Is CuF₂⁻ linear or bent?

Let ρ be the departure of the F–Cu–F angle of CuF₂⁻ from 180°, in radians, and model the bend as motion in a whole plane with radius ρ. In cm⁻¹,

H = −0.86∇² + V, V = 9189ρ² − 1738ρ⁴ + 818ρ⁶.

V was fitted to MP2/def2-TZVPPD energies along a relaxed scan, cut at ρ = 0.6 to suit the fit (rms error 2 cm⁻¹), and K = 0.86 comes from the mass-weighted length of that path's inner part; the rounded numbers define H. Its levels E(n, ℓ) have n radial nodes and angular momentum ℓ. Bound γ = 1 − 4[E(0,1) − E(0,0)]/[E(1,0) − E(0,0)], which is −1 for a harmonic linear molecule and +1 for a rigidly bent one. All claims are about this model, not about experiment.

Bounds, including derived ones, are rounded outwards (lower ones down, upper ones up). Slacks come from the printed numbers.

V is lowest at 180°, with harmonic quantum 2√(0.86·9189) = 177.8. Put t = ρ². The uncertainty relation in sector ℓ is ⟨−∇²⟩⟨t⟩ ≥ (ℓ + 1)², so a line under V(t) gives a bound. V exceeds its tangent at t = b by (−1738 + 1636b + 818t)(t − b)², which is nonnegative only for b ≥ 1.06. For ℓ = 0, b = 1.0624 gives −0.10 + 2√(0.86·8265.9121), so E(0,0) ≥ 168.5. For ℓ = 1, b = 1.0624 gives −0.10 + 4√(0.86·8265.9121), so E(0,1) ≥ 337. For ℓ = 2, b = 1.0624 gives −0.10 + 6√(0.86·8265.9121), so E(0,2) ≥ 505.

From above, the radial function ρ^p exp(−kt) has ⟨tʲ⟩ = (p + 1)…(p + j)/(2k)ʲ and kinetic energy 2Kk(1 + ℓ²/p), or 2Kk at ℓ = 0. For ℓ = 0, p = 0 and k = 51.5 give kinetic energy 88.58000 and ⟨V⟩ = 89.21359 − 0.32765 + 0.00449, so E(0,0) ≤ 177.4705. For ℓ = 1, p = 1 and k = 51.4 give kinetic energy 176.81600 and ⟨V⟩ = 178.77432 − 0.98677 + 0.01807, so E(0,1) ≤ 354.6217. For ℓ = 2, p = 2 and k = 51.3 give kinetic energy 264.70800 and ⟨V⟩ = 268.68421 − 1.98124 + 0.04544, so E(0,2) ≤ 531.4565.

Barta's bound, the least local energy Hψ/ψ of a nodeless radial function, can follow the shape of V. The function exp(−34.55003t)(1 + 0.284t)^(−60) has local energy

(177.47 + 100.841t + 8.19867t² + 240.763t³ + 324.444t⁴ + 65.9766t⁵)/(1 + 0.284t)²,

which dips to 177.46970 at t = 0 and 177.46970 at t = 0.012. The table gives its minimum, checked by Sturm's theorem, and each bound's slack, which is its distance to the opposite bound in the last row of the final table, relative to the zero-point energy 177.5.

ℓ | Barta's function | bound | slack | slack of the tangent | slack from above
0 | exp(−34.55003t)(1 + 0.284t)^(−60) | 177.4696 | 0.00039% | 5.1% | 0.00012%
1 | ρ exp(−42.149t)(1 + 0.522t)^(−18) | 354.6165 | 0.0027% | 9.9% | 0.00028%
2 | ρ² exp(−42.7074t)(1 + 0.549t)^(−16) | 531.391 | 0.036% | 15% | 0.00052%

E(1,0) has a node, so Barta's bound does not reach it. Write V = −74.536 + 8334.74ρ² + (61.6 + 818ρ²)(ρ² − 1.1)², and replace the square of R = ρ² − 1.1 by RPR ≤ R², where P projects on N states of the oscillator in front (and likewise for ρR, with ρ times those states), as Bazley and Fox do. That lowers every level and leaves a finite matrix. With Ritz values from above, in N + 2 states:

N | E(0,0) | E(0,1) | E(0,2) | E(1,0) | γ | time
1 | [177.34, 177.48] | [354.36, 354.63] | [531.05, 531.46] | [443, 532] | [−1.68, −0.99] | 10 ms
2 | [177.47008, 177.47030] | [354.62058, 354.62121] | [531.4543, 531.4556] | [530.67, 531.14] | [−1.0063, −1.0035] | 10 ms
3 | [177.47029, 177.47030] | [354.62120, 354.62121] | [531.45558, 531.45559] | [531.1382, 531.1400] | [−1.00359, −1.00357] | 10 ms
4 | [177.47029, 177.47030] | [354.62120, 354.62121] | [531.45558, 531.45559] | [531.13989, 531.13991] | [−1.00358, −1.00357] | 10 ms

So in this model CuF₂⁻ is close to the linear limit. E(1,0) − E(0,2), which is zero for an oscillator, lies in [−0.31570, −0.31567].

Gaps and ratios use the printed bounds unless stated. Intermediate decimals and uncertified values are each rounded from full precision. The verdict uses the row N = 4.